A sum of squares for three coupled anharmonic coordinates

(a) A particle in three dimensions has H = −∇² + V with V = 2x⁴ + x²z²/4 + y⁴/2 + 2y²z² + z⁴/2 + 4y² (ħ²/2m = 1). E₀ is its lowest energy. Enclose E₀ between a sum of squares and a Gaussian.
(b) As in (a), with V = 2x⁴ + x²z²/4 + 4y⁴ + 2y²z² + z⁴/2 + 4y².
(c) As in (a), with V = 2x⁴ + x²z²/4 + 9y⁴ + 2y²z² + z⁴/2 + 4y².

Bounds are rounded outwards (lower ones down, upper ones up). Gaps and percentages come from the rounded numbers as printed.

(a) For any real vector field W, H = ΣAᵢ†Aᵢ + U with Aᵢ = ∂ᵢ + Wᵢ and U = V + div W − |W|². So E₀ ≥ min U.

W = (x, y, z) has div W = 3 and |W|² = x² + y² + z², so
  U = 2x⁴ + x²z²/4 + y⁴/2 + 2y²z² + z⁴/2 − x² + 3y² − z² + 3
    = 2(x² + z²/16 − 1/4)² + y⁴/2 + (63/128)(z² − 20/21)² + 2y²z² + 3y² + 17/7
and E₀ ≥ 17/7 > 2.42.

W = (7x/5, 11y/5, z) has div W = 23/5 and |W|² = 49x²/25 + 121y²/25 + z², so
  U = 2x⁴ + x²z²/4 + y⁴/2 + 2y²z² + z⁴/2 − 49x²/25 − 21y²/25 − z² + 23/5
    = 2(x² + z²/16 − 49/100)² + (1/2)(y² + 3z²/4 − 21/25)² + (27/128)(z² − 44/75)² + 5y²z²/4 + 2309/625
and E₀ ≥ 2309/625 > 3.69.

Upper bound. Let ψ² be Gaussian with variances (α, β, δ) and mean 0, so that its kinetic energy is 1/(4α) + 1/(4β) + 1/(4δ). Here ⟨V⟩ = 6α² + αδ/4 + 3β²/2 + 2βδ + 3δ²/2 + 4β. With α = 3/10, β = 1/5 and δ = 2/5, E₀ ≤ (5/6 + 5/4 + 5/8) + (27/50 + 3/100 + 3/50 + 4/25 + 6/25 + 4/5) = 2723/600 < 4.54.

So 3.69 ≤ E₀ ≤ 4.54, a gap of 19% of the zero-point energy. Numerically (uncertified) E₀ ≈ 4.476. On the same scale the lower bounds 2.42 and 3.69 miss it by 46% and 18%, and the upper by 1.4%.

(b) W = (x, y, z) has div W = 3 and |W|² = x² + y² + z², so
  U = 2x⁴ + x²z²/4 + 4y⁴ + 2y²z² + z⁴/2 − x² + 3y² − z² + 3
    = 2(x² + z²/16 − 1/4)² + 4y⁴ + (63/128)(z² − 20/21)² + 2y²z² + 3y² + 17/7
and E₀ ≥ 17/7 > 2.42.

W = (5x/4, 5y/2, z) has div W = 19/4 and |W|² = 25x²/16 + 25y²/4 + z², so
  U = 2x⁴ + x²z²/4 + 4y⁴ + 2y²z² + z⁴/2 − 25x²/16 − 9y²/4 − z² + 19/4
    = 2(x² − y²/4 + z²/16 − 25/64)² + (31/8)(y² + 33z²/124 − 169/496)² + (27/124)(z² − 11/24)² + x²y² + 1011/256
and E₀ ≥ 1011/256 > 3.94.

Upper bound. Here ⟨V⟩ = 6α² + αδ/4 + 12β² + 2βδ + 3δ²/2 + 4β. With α = 1/4, β = 1/6 and δ = 1/3, E₀ ≤ (1 + 3/2 + 3/4) + (3/8 + 1/48 + 1/3 + 1/9 + 1/6 + 2/3) = 709/144 < 4.93.

So 3.94 ≤ E₀ ≤ 4.93, a gap of 20% of the zero-point energy. Numerically (uncertified) E₀ ≈ 4.838. On the same scale the lower bounds 2.42 and 3.94 miss it by 50% and 19%, and the upper by 1.9%.

(c) W = (x, y, z) has div W = 3 and |W|² = x² + y² + z², so
  U = 2x⁴ + x²z²/4 + 9y⁴ + 2y²z² + z⁴/2 − x² + 3y² − z² + 3
    = 2(x² − y²/4 + z²/16 − 1/4)² + (71/8)(y² − 15z²/284 + 3/71)² + (531/1136)(z² − 170/177)² + x²y² + 3y²z² + 2y² + 573/236
and E₀ ≥ 573/236 > 2.42.

W = (4x/3, 3y, z) has div W = 16/3 and |W|² = 16x²/9 + 9y² + z², so
  U = 2x⁴ + x²z²/4 + 9y⁴ + 2y²z² + z⁴/2 − 16x²/9 − 5y² − z² + 16/3
    = 2(x² − 4/9)² + 9(y² + z²/9 − 5/18)² + (7/18)(z² − 4/7)² + x²z²/4 + 9337/2268
and E₀ ≥ 9337/2268 > 4.11.

Upper bound. Here ⟨V⟩ = 6α² + αδ/4 + 27β² + 2βδ + 3δ²/2 + 4β. With α = 3/10, β = 3/20 and δ = 2/5, E₀ ≤ (5/6 + 5/3 + 5/8) + (27/50 + 3/100 + 243/400 + 3/25 + 6/25 + 3/5) = 421/80 < 5.27.

So 4.11 ≤ E₀ ≤ 5.27, a gap of 22% of the zero-point energy. Numerically (uncertified) E₀ ≈ 5.181. On the same scale the lower bounds 2.42 and 4.11 miss it by 53% and 21%, and the upper by 1.7%.